Ground-state bootstrap of a tetrahedron of quartic oscillators

On the whole of ℝ⁴, with ħ = 1, H = ½(p_x² + p_y² + p_z² + p_w²) + V and
  V = 0.1(x⁴ + y⁴ + z⁴ + w⁴) + 3(x²w² + x²y² + x²z² + y²w² + y²z² + z²w²) − 0.25x².
Bound the ground energy E₀ on both sides.

Bounds, including derived ones, are rounded outwards (lower ones down, upper ones up). Widths and growth factors come from the printed numbers, and keep two significant digits.

Expanded, V = 0.1x⁴ + 3x²y² + 3x²z² + 3x²w² + 0.1y⁴ + 3y²z² + 3y²w² + 0.1z⁴ + 3z²w² + 0.1w⁴ − 0.25x². The ground state is invariant under w → −w, z → −z, y → −y, x → −x, (z, w) → (w, z) and (y, z) → (z, y). The partial derivatives of V are
  V_x = 0.4x³ + 6xy² + 6xz² + 6xw² − 0.5x
  V_y = 6x²y + 0.4y³ + 6yz² + 6yw²
  V_z = 6x²z + 6y²z + 0.4z³ + 6zw²
  V_w = 6x²w + 6y²w + 6z²w + 0.4w³
Stationarity, ⟨[H, O]⟩ = 0, gives
  O = xp_x: ⟨p_x²⟩ = 0.4⟨x⁴⟩ + 6⟨x²y²⟩ + 6⟨x²z²⟩ + 6⟨x²w²⟩ − 0.5⟨x²⟩
  O = yp_y: ⟨p_y²⟩ = 6⟨x²y²⟩ + 0.4⟨y⁴⟩ + 6⟨y²z²⟩ + 6⟨y²w²⟩
So E₀ = ⟨ε⟩, with ε = 0.3x⁴ + 9x²y² + 9x²z² + 9x²w² + 0.3y⁴ + 9y²z² + 9y²w² + 0.3z⁴ + 9z²w² + 0.3w⁴ − 0.5x².

Every state has ⟨O†O⟩ ≥ 0, and the ground state also has ⟨O†[H, O]⟩ ≥ 0, as O cannot lower its energy. For O = ∂_x + W, with a polynomial W, these are ⟨P⟩ ≥ 0 and ⟨N⟩ ≥ 0, where
  P = xV_x + W² − W_x, N = ½V_xx − 2WV_x + 0.5|∇W|², and likewise in the other variables.

From below:
  O = ∂_x + 0.7x: P₁ = 0.4x⁴ + 6x²y² + 6x²z² + 6x²w² − 0.01x² − 0.7
  O = ∂_y + y: P₂ = 6x²y² + 0.4y⁴ + 6y²z² + 6y²w² + y² − 1
  O = ∂_z + z: P₃ = 6x²z² + 6y²z² + 0.4z⁴ + 6z²w² + z² − 1
  O = ∂_w + w: P₄ = 6x²w² + 6y²w² + 6z²w² + 0.4w⁴ + w² − 1
  ε − 0.5P₁ − 0.5P₂ − 0.5P₃ − 0.5P₄ = 0.1x⁴ + 3x²y² + 3x²z² + 3x²w² + 0.1y⁴ + 3y²z² + 3y²w² + 0.1z⁴ + 3z²w² + 0.1w⁴ − 0.495x² − 0.5y² − 0.5z² − 0.5w² + 1.85
This equals 1.16 + 2.805x²y² + 2.805x²z² + 2.803y²z² + 2.805x²w² + 2.803y²w² + 2.803z²w² + vᵀGv, where the positive pivots of G's Gaussian elimination show that it is a sum of squares:
  v = (w², z², y², x², 1), G = [0.1, 0.0985, 0.0985, 0.0975, −0.25; 0.0985, 0.1, 0.0985, 0.0975, −0.25; 0.0985, 0.0985, 0.1, 0.0975, −0.25; 0.0975, 0.0975, 0.0975, 0.1, −0.2475; −0.25, −0.25, −0.25, −0.2475, 0.69], pivots ≈ 0.10, 0.0030, 0.0022, 0.0040, 0.058
Hence E₀ ≥ 1.16.

From above:
  O = ∂_x + 4.8x: N₅ = −3.84x⁴ − 57.6x²y² − 57.6x²z² − 57.6x²w² + 5.4x² + 3y² + 3z² + 3w² + 11.27
  O = ∂_y + 5y: N₆ = −60x²y² − 4y⁴ − 60y²z² − 60y²w² + 3x² + 0.6y² + 3z² + 3w² + 12.5
  O = ∂_z + 5z: N₇ = −60x²z² − 60y²z² − 4z⁴ − 60z²w² + 3x² + 3y² + 0.6z² + 3w² + 12.5
  O = ∂_w + 5w: N₈ = −60x²w² − 60y²w² − 60z²w² − 4w⁴ + 3x² + 3y² + 3z² + 0.6w² + 12.5
  −ε − 0.1N₅ − 0.1N₆ − 0.1N₇ − 0.1N₈ = 0.084x⁴ + 2.76x²y² + 2.76x²z² + 2.76x²w² + 0.1y⁴ + 3y²z² + 3y²w² + 0.1z⁴ + 3z²w² + 0.1w⁴ − 0.94x² − 0.96y² − 0.96z² − 0.96w² − 4.877
This equals −7.6 + 2.59x²y² + 2.59x²z² + 2.83y²z² + 2.59x²w² + 2.83y²w² + 2.83z²w² + vᵀGv:
  v = (w², z², y², x², 1), G = [0.1, 0.085, 0.085, 0.085, −0.48; 0.085, 0.1, 0.085, 0.085, −0.48; 0.085, 0.085, 0.1, 0.085, −0.48; 0.085, 0.085, 0.085, 0.084, −0.47; −0.48, −0.48, −0.48, −0.47, 2.723], pivots ≈ 0.10, 0.028, 0.022, 0.0037, 0.088
Hence E₀ ≤ 7.6.

Give weight 1 to x, y, z and w and weight 2 to each momentum. Both conditions, for all O up to a total weight, and stationarity, for products of two such O, form a semidefinite program in the moments. Its least and greatest ⟨H⟩ bound E₀, and its duals are checked exactly. The width between the bounds is relative to the zero-point energy, E₀ − min V ≈ 3.22.

constraints | free moments | lower | upper | width | seconds
⟨V⟩ with position moments only | 6 | −0.1563 | none | — | 0.05
weight 2, without ⟨O†[H, O]⟩ ≥ 0 | 6 | 1.23 | none | — | 0.1
weight 2 (19 operators) | 6 | 1.23 | 7.27 | 1.9 | 0.1
weight 3 (55 operators) | 15 | 3.046 | 3.31 | 0.082 | 0.6
weight 4 (140 operators) | 31 | 3.06012 | 3.0639 | 0.0012 | 2
weight 5 (316 operators) | 61 | 3.0604178 | 3.060460 | 1.3×10⁻⁵ | 5
weight 6 (660 operators) | 112 | 3.06042074 | 3.06042103 | 9.0×10⁻⁸ | 18

Trial states give E₀ ≤ 3.1271 (Hartree product) and E₀ ≤ 3.06042081 (15 oscillator states a variable). The bootstrap's upper bound passes the first at weight 4.

With constraints left out at weight 4, each bound's distance from the opposite end of the best interval, [3.06042074, 3.06042081], grows by the factor in brackets:

restriction | lower | upper
no product of two momenta | 3.0583 (×7.1) | 3.0642 (×1.1)
no O above weight 2 mixes variables | 1.60 (×4900) | 6.78 (×1100)
no O above weight 2 mixes three variables | 3.06010 (×1.1) | 3.076 (×4.5)
⟨O†[H, O]⟩ ≥ 0 only to weight 3, stationarity kept | 3.046 (×48) | 3.31 (×72)
no O of weight 4 acts on y, z or w | 3.046 (×48) | 3.26 (×57)

The same constraints bound other means. The further columns are uncertified.

mean of | certified at weight 4 | a loose optimum at weight 2, without ⟨O†[H, O]⟩ ≥ 0 | Hartree product state
x² | [0.2636, 0.2659] | 0.7640 | 0.25
y² | [0.24409, 0.24508] | 0.52 | 0.23
x²y² | [0.05658, 0.05679] | 0 within 10⁻⁴ | 0.058
z²w² | [0.05295, 0.05318] | 0 within 10⁻⁴ | 0.055
x⁴ | [0.2142, 0.2193] | 1.773 | 0.19
p_x² | [0.9726, 0.9766] | 0.33 | 1.00

The loose optimum has ⟨x⁴⟩/⟨x²⟩² = 3.04, while the true ratio is in [3.02, 3.16]. O = x + 0.02x³ − 0.12xy² − 0.12xz² − 0.12xw² has zero mean, ⟨O[H, O]⟩ ≤ 0.4384 and ⟨O²⟩ ≥ 0.2335, so E₁ − E₀ ≤ 1.878 (diagonalization gives 1.863). The variance of x is at least 0.263, so the dipole sum rule makes its polarizability at least 4 × 0.263² ≥ 0.276.